13 repelling beads joined by 18 springs

Classical beads a to m move in a plane. Each of the springs ab, ad, bc, bd, cd, ce, ef, ej, fg, fi, gh, gi, hi, jk, jm, kl, km, lm has the energy r²/2, and each of the 78 pairs of beads adds 1/r, r being their distance. Springs can cross. Enclose the lowest energy E₀.

Bounds are rounded outwards (lower ones down, upper ones up), the best c down, and energies in other dimensions up. Unless stated otherwise, gaps come from the printed bounds, and shares of the gap are rounded so that they add up.

For any w > 0, 1/r ≥ m(w) − wr²/2 with m = (3/2)w^(1/3), and equality at w = 1/r³. Giving each pair a weight w leaves Σ m(w) plus a quadratic form in the positions, with the matrix Ω = L − L(w), where L is the springs' graph Laplacian and L(w) that of the weights. So Ω ⪰ 0 proves E₀ ≥ Σ m(w).

Equal weights. The degrees are 2, 3, 3, 3, 3, 3, 3, 2, 3, 3, 3, 2, 3, and det(λ − L) = λ(λ − 4)³(λ³ − 7λ² + 12λ − 2)²(λ³ − 10λ² + 30λ − 26). Its lowest nonzero root, 0.1864, must cover the eigenvalue 13w of L(w), so w = 0.01433 (rounded down) and E₀ ≥ 28.41.

Paths. There are 18, 12, 15, 18, 12, 3 pairs at graph distances D = 1, 2, 3, 4, 5, 6. Try w = c/D³. By Cauchy–Schwarz a pair's r² is at most D times the sum of r² along a shortest path, so it loads each spring there by c/D², shared equally among such paths. The loads, divided by c, are
ce ef ej: 1 + 4/4 + 9/9 + 12/16 + 8/25 + 2/36 = 4.1256
bc cd fg fi jk jm: 1 + (3/2)/4 + (5/2)/9 + 5/16 + 4/25 + 1/36 = 2.1531
ab ad gh hi kl lm: 1 + (1/2)/4 + (1/2)/9 + 1/16 + 2/25 + 1/36 = 1.3508
bd gi km: 1
Loads up to 1 keep Ω ⪰ 0, so c ≈ 0.2424. The unrounded c gives m ≈ 0.9353, 0.4676, 0.3118, 0.2338, 0.1871, 0.1559 and E₀ ≥ 34.04. Testing Ω directly allows c = 0.359, for 38.80.

Free weights. E is convex in the Gram matrix of the beads, so its minimum in 12 dimensions is easy to find, and its unrounded distances give the best w, here rounded down.
pairs | D | r | w | m | r in 2D
ab ad gh hi kl lm | 1 | 1.096 | 0.759 | 1.36827 | 1.10
bc cd fg fi jk jm | 1 | 1.280 | 0.476 | 1.17119 | 1.28
bd gi km | 1 | 0.909 | 1.33 | 1.64959 | 0.90
ce ef ej | 1 | 1.779 | 0.177 | 0.84220 | 1.78
ac fh jl | 2 | 2.194 | 0.0946 | 0.68347 | 2.20
be de eg ei ek em | 2 | 3.010 | 0.0366 | 0.49803 | 3.01
cf cj fj | 2 | 3.081 | 0.0342 | 0.48689 | 3.09
ae eh el | 3 | 3.973 | 0.0159 | 0.37719 | 3.98
bf bj cg ci ck cm df dj fk fm gj ij | 3 | 4.185 | 0.0136 | 0.35804 | 4.02–4.35
af aj ch cl fl hj | 4 | 5.100 | 0.00753 | 0.29401 | 5.11
bg bi bk bm dg di dk dm gk gm ik im | 4 | 5.194 | 0.00713 | 0.28871 | 4.71–5.61
ag ai ak am bh bl dh dl gl hk hm il | 5 | 6.055 | 0.0045 | 0.24764 | 5.80–6.32
ah al hl | 6 | 6.881 | 0.00306 | 0.21777 | 6.89
Ω has the diagonal 0.332, 0.334, 1.639, 0.334, 2.202, 1.639, 0.334, 0.332, 0.334, 1.639, 0.334, 0.332, 0.334, and exact elimination finds only the positive pivots 0.332, 0.159, 0.307, 0.007, 0.561, 0.918, 0.129, 0.006, 0.002, 0.223, 0.007, 0.005. So E₀ ≥ 43.493. Weights of 14 digits (0.02 s) give 43.515, and with the best of 150 descents in 2D,
43.515 ≤ E₀ ≤ 43.541.

Relative to the upper bound, the gap is 35% with equal weights, 22% with paths, 11% with the best c and 0.060% with free weights. The relaxed optimum spans 5 dimensions (numerically), with Σx² = 55.0, 55.0, 0.413, 0.413, 0.413 along its principal axes. The trial has Σx² = 55.8, 55.8. Of the gap, from unrounded values, under 0.1% is the quadratic form Ω, and the tangents lose over 99.9%, led by the rows of bg (52.2%), bf (26.4%) and ag (20.7%). The best energies found in 1D (53.558) and in 3D (43.516) obey the same bound.